Barta and Temple with polynomials for a Coulomb-plus-quadratic potential in a ball

(a) A particle in the unit ball, with ψ = 0 on the boundary, has H = −∇² + V with V = −4/r − 2r² (ħ²/2m = 1). E₀ is its lowest energy with angular momentum ℓ = 1. Enclose E₀.
(b) As in (a), with V = −6/r − 2r².

Bounds are rounded outwards (lower ones down, upper ones up), the second level without V is rounded down, and energy variances are rounded up. Gaps and percentages come from the rounded numbers as printed.

(a) Writing ψ = rYf(r), with Y a spherical harmonic, makes f a radial function in 5 dimensions, with ∇²f = f″ + 4f′/r and weight r⁴.

If f > 0 inside, Barta's inequality gives E₀ ≥ inf U, where U = Hf/f.

For f = (1 − r)(1 − 2r/3) = 1 − 5r/3 + 2r²/3, Hf = 8/(3r) − 8r/3 − 2r² + 10r³/3 − 4r⁴/3, and
  r(3 − 2r)(U − 11) = 8 − 25r + 22r² − 6r³ + 4r⁴ = 4r²(r − 3/4)² + (79/4)(r − 50/79)² + 7/79 ≥ 0
so E₀ ≥ 11.

For f = (1 − r)(1 − 2r/5 − r²/5) = 1 − 7r/5 + r²/5 + r³/5, Hf = 8/(5r) + 18/5 − 22r/5 − 14r²/5 + 14r³/5 − 2r⁴/5 − 2r⁵/5, and
  r(5 − 2r − r²)(U − 67/6) = 8 − 179r/6 + 79r²/3 + 7r³/6 + 4r⁴ + 2r⁵ = (r − 1/2)²(63/2 + 20r/3 + 6r² + 2r³) + 1/8 ≥ 0
so E₀ ≥ 67/6 > 11.1666.

Without V the second level of this sector is j² > 59, with j the second zero of the Bessel function of order 3/2. As for hydrogen, −(1/6)∇² − 4/r ≥ −1²/(1/6) = −6, which leaves 5/6 of the kinetic energy. As
  V + 4/r + 2 = 2 − 2r² = 2(1 − r²) ≥ 0
H's second level is E₁ ≥ 295/6 − 6 − 2 > 41 = ρ. If E₁ ≥ ρ, then (H − E₀)(H − ρ) ≥ 0, so a state of mean energy η < ρ and variance σ² gives Temple's bounds η − σ²/(ρ − η) ≤ E₀ ≤ η.

For f = 1 − 3r/2 + 3r²/8 + r³/8, (H − 12)f = 2/r − 39/4 + 57r/4 − 7r² + 3r³/2 − 3r⁴/4 − r⁵/4. Averaging over the normalized measure, ⟨rⁿ⟩ = 5/(n + 5). Then
  ‖f‖² = ⟨1 − 3r + 3r² − 7r³/8 − 15r⁴/64 + 3r⁵/32 + r⁶/64⟩ = 1 − 5/2 + 15/7 − 35/64 − 25/192 + 3/64 + 5/704 = 73/3696
  (f, (H − 12)f) = ⟨2/r − 51/4 + 237r/8 − 1017r²/32 + 129r³/8 − 123r⁴/32 + 9r⁵/16 + 9r⁶/32 − 3r⁷/16 − r⁸/32⟩ = 5/2 − 51/4 + 395/16 − 5085/224 + 645/64 − 205/96 + 9/32 + 45/352 − 5/64 − 5/416 = −167/96096
  ‖(H − 12)f‖² = ⟨4/r² − 39/r + 2433/16 − 2447r/8 + 5529r²/16 − 927r³/4 + 843r⁴/8 − 75r⁵/2 + 45r⁶/8 + 5r⁷/4 − 3r⁸/16 + 3r⁹/8 + r¹⁰/16⟩ = 20/3 − 195/4 + 2433/16 − 12235/48 + 27645/112 − 4635/32 + 1405/24 − 75/4 + 225/88 + 25/48 − 15/208 + 15/112 + 1/48 = 2105/96096
so η = 12 + (−167/96096)/(73/3696) = 22609/1898 and σ² = (2105/96096)/(73/3696) − (167/1898)² < 1.11. Thus E₀ ≥ 22609/1898 − 1.11/(41 − 22609/1898) > 11.8738.

So 11.8738 ≤ E₀ ≤ 11.9121, a gap of 0.19% of the kinetic energy (20.3). Numerically (uncertified) E₀ ≈ 11.90185. On the same scale the lower bounds 11.0000, 11.1666 and 11.8738 miss it by 4.4%, 3.6% and 0.14%, and the upper by 0.050%.

(b) For f = (1 − r)(1 − 2r/3) = 1 − 5r/3 + 2r²/3, Hf = 2/(3r) + 10/3 − 4r − 2r² + 10r³/3 − 4r⁴/3, and
  r(3 − 2r)(U − 37/5) = 2 − 51r/5 + 74r²/5 − 6r³ + 4r⁴ = (r − 1/2)²[4(r − 1/4)² + 21/40] + (441/40)(r − 17/42)² ≥ 0
so E₀ ≥ 37/5 = 7.4.

For f = (1 − r)(1 − 3r/4 + r²/16) = 1 − 7r/4 + 13r²/16 − r³/16, Hf = 1/r + 19/8 − 15r/4 − 13r²/8 + 7r³/2 − 13r⁴/8 + r⁵/8, and
  r(16 − 12r + r²)(U − 151/20) = 16 − 334r/5 + 423r²/5 − 791r³/20 + 24r⁴ − 2r⁵ = (r − 1/2)²[(r − 1/2)²(20 − 2r) + 1141/20 + 69r/20] + (39/80)(1 − r) ≥ 0
so E₀ ≥ 151/20 = 7.55.

As for hydrogen, −(1/4)∇² − 6/r ≥ −(3/2)²/(1/4) = −9, which leaves 3/4 of the kinetic energy. As
  V + 6/r + 2 = 2 − 2r² = 2(1 − r²) ≥ 0
H's second level is E₁ ≥ 177/4 − 9 − 2 > 33 = ρ.

For f = 1 − 5r/3 + 2r²/3, (H − 8)f = 2/(3r) − 14/3 + 28r/3 − 22r²/3 + 10r³/3 − 4r⁴/3. Averaging over the normalized measure, ⟨rⁿ⟩ = 5/(n + 5). Then
  ‖f‖² = ⟨1 − 10r/3 + 37r²/9 − 20r³/9 + 4r⁴/9⟩ = 1 − 25/9 + 185/63 − 25/18 + 20/81 = 19/1134
  (f, (H − 8)f) = ⟨2/(3r) − 52/9 + 158r/9 − 26r² + 196r³/9 − 106r⁴/9 + 40r⁵/9 − 8r⁶/9⟩ = 5/6 − 52/9 + 395/27 − 130/7 + 245/18 − 530/81 + 20/9 − 40/99 = −1/6237
  ‖(H − 8)f‖² = ⟨4/(9r²) − 56/(9r) + 308/9 − 872r/9 + 160r² − 1528r³/9 + 1156r⁴/9 − 664r⁵/9 + 92r⁶/3 − 80r⁷/9 + 16r⁸/9⟩ = 20/27 − 70/9 + 308/9 − 2180/27 + 800/7 − 955/9 + 5780/81 − 332/9 + 460/33 − 100/27 + 80/117 = 619/81081
so η = 8 + (−1/6237)/(19/1134) = 1670/209 and σ² = (619/81081)/(19/1134) − (2/209)² < 0.456. Thus E₀ ≥ 1670/209 − 0.456/(33 − 1670/209) > 7.9721.

So 7.9721 ≤ E₀ ≤ 7.9905, a gap of 0.089% of the kinetic energy (20.6). Numerically (uncertified) E₀ ≈ 7.98220. On the same scale the lower bounds 7.4000, 7.5500 and 7.9721 miss it by 2.8%, 2.1% and 0.049%, and the upper by 0.040%.